Partition function of an Ising spin glass on a small-world ring

Spins σ = ±1 on sites a to n have H = −ΣJσσ′ over 22 bonds.
J = 1: ab, ag, aj, ch, em, fg, gh, lm
J = −1: ai, an, bc, bh, cd, de, ef, fi, gj, hi, ij, jk, kl, mn
Bound ln Z at kT = 2.

Bounds are rounded outwards (lower ones down, upper ones up), and the gaps between them come from the printed numbers.

As a trial state, keep only the tree ai, aj, bc, ch, de, em, fg, fi, gh, jk, kl, lm, mn. Correlations multiply along it, with t = tanh(1/2) = 0.4621, so the other bonds' J⟨σσ⟩ are: ab via ifghc, −t⁶; ag via if, t³; an via jklm, t⁵; bh via c, t²; cd via hgfiajklme, t¹¹; ef via mlkjai, −t⁷; gj via fia, −t⁴; hi via gf, t³; ij via a, t². Gibbs–Bogoliubov adds (2t² + 2t³ − t⁴ + t⁵ − t⁶ − t⁷ + t¹¹)/T to 14 ln 2 + 13 ln cosh(1/2), so ln Z ≥ 11.558. Retuning the tree's correlations gives 11.684, with ai moving most, to −0.68.

If a random tree contains each bond with probability ρ, then H is the mean of tree models with couplings J/ρ, and convexity bounds ln Z from above. With the two trees
ab, aj, an, ch, de, ef, em, fi, gj, hi, ij, jk, lm
ag, ai, an, bc, bh, cd, de, fg, gh, ij, kl, lm, mn
equally likely, ln Z ≤ 14 ln 2 + 9 ln cosh(1) + 4 ln cosh(1/2) ≤ 14.089. Over all 39,312 spanning trees, ρ is the effective resistance: it runs from about 0.42 on ag to 97/126 on jk. The unrounded values give 13.994.

Any n sites can hold Σρ ≤ n − 1, and within that limit the best ρ evens out |J|/ρ. Taking the densest part each time, and then contracting it, gives the bonds among a, b, c, f, g, h, i, j, with Σ|J| = 13 for seven tree bonds; then the rest, with Σ|J| = 9 for six tree bonds. So ln Z ≤ 14 ln 2 + 7 ln cosh(13/14) + 6 ln cosh(3/4) ≤ 13.918, whatever the signs.

Splitting Z by the relative signs of some spins merges them into one, which feels the sum of their fields. Each line bounds one branch's ln Z with its own best ρ, after any constant ΣJσσ′/T among the merged spins.
g = i: field −2j; 13 ln 2 + ln cosh(1) + 2 ln cosh(3/4) + 8 ln cosh(5/8) + ln cosh(1/2) ≤ 11.5516
g = −i: field 2a + 2f + 2h; 13 ln 2 + 5 ln cosh(1) + 4 ln cosh(3/4) + 3 ln cosh(2/3) ≤ 12.8354
g = i = b: field a − c − h − 2j; 12 ln 2 + 2 ln cosh(1) + 2 ln cosh(3/4) + 6 ln cosh(2/3) + ln cosh(1/2) ≤ 11.067
g = i = −b: field −a + c + h − 2j; 12 ln 2 + 2 ln cosh(1) + 2 ln cosh(3/4) + 6 ln cosh(2/3) + ln cosh(1/2) ≤ 11.067
g = −i = b: field 3a − c + 2f + h; 12 ln 2 + ln cosh(3/2) + ln cosh(1) + 6 ln cosh(3/4) + 3 ln cosh(2/3) ≤ 11.780
g = −i = −b: field a + c + 2f + 3h; 12 ln 2 + ln cosh(3/2) + 2 ln cosh(1) + 2 ln cosh(3/4) + 6 ln cosh(2/3) ≤ 11.803
g = i = b = h: field a − 2j; −1/2 + 11 ln 2 + 2 ln cosh(1) + 4 ln cosh(5/8) + 4 ln cosh(1/2) ≤ 9.2078
g = i = b = −h: field a − 2c − 2j; 1/2 + 11 ln 2 + 3 ln cosh(1) + 6 ln cosh(2/3) + ln cosh(1/2) ≤ 10.7910
g = i = −b = h: field −a + 2c − 2j; 1/2 + 11 ln 2 + 3 ln cosh(1) + 6 ln cosh(2/3) + ln cosh(1/2) ≤ 10.7910
g = i = −b = −h: field −a − 2j; −1/2 + 11 ln 2 + 2 ln cosh(1) + 4 ln cosh(5/8) + 4 ln cosh(1/2) ≤ 9.2078
g = −i = b = h: field 3a + 2f; 1/2 + 11 ln 2 + ln cosh(3/2) + ln cosh(1) + 6 ln cosh(2/3) + 2 ln cosh(1/2) ≤ 10.8990
g = −i = b = −h: field 3a − 2c + 2f; −1/2 + 11 ln 2 + ln cosh(3/2) + 2 ln cosh(1) + 4 ln cosh(3/4) + 3 ln cosh(2/3) ≤ 10.5032
g = −i = −b = h: field a + 2c + 2f; 3/2 + 11 ln 2 + 2 ln cosh(1) + 2 ln cosh(3/4) + 6 ln cosh(2/3) ≤ 11.7537
g = −i = −b = −h: field a + 2f; −3/2 + 11 ln 2 + ln cosh(1) + 7 ln cosh(9/14) + 2 ln cosh(1/2) ≤ 8.1552
The table sums Z over these branches and those of further splits, giving each its own retuned tree for the lower bound. The spins are picked greedily for the upper bound, in an untimed search. Gaps are relative to ln Z − 14 ln 2, which by enumeration is 2.586.
spins merged | ln Z ≥ | ln Z ≤ | gap | time
gi | 11.926 | 13.080 | 45% | 0.1 s
gib | 11.983 | 12.880 | 35% | 0.2 s
gibh | 12.050 | 12.732 | 26% | 0.4 s
gibhj | 12.081 | 12.642 | 22% | 0.6 s
gibhjk | 12.089 | 12.659 | 22% | 1 s
gibhjkl | 12.131 | 12.684 | 21% | 2 s
gibhjkln | 12.214 | 12.528 | 12% | 2 s

Of three rings of 3 bonds, agj is frustrated; of eight rings of 4 bonds, abhg, abhi, agji, fgji and ghij are frustrated. Enumeration gives the levels −16 (×2), −14 (×24), −12 (×128), −10 (×320), … and ln Z = 12.290. Bethe's choice ρ = 1 gives 12.347. At other temperatures, without branching, ln Z is bounded as follows.
T | tree ≥ | exact | reweighted ≤
8 | 9.81 | 9.88 | 10.00
4 | 10.15 | 10.39 | 10.85
1 | 17.42 | 18.16 | 23.16
1/2 | 32.80 | 32.91 | 44.72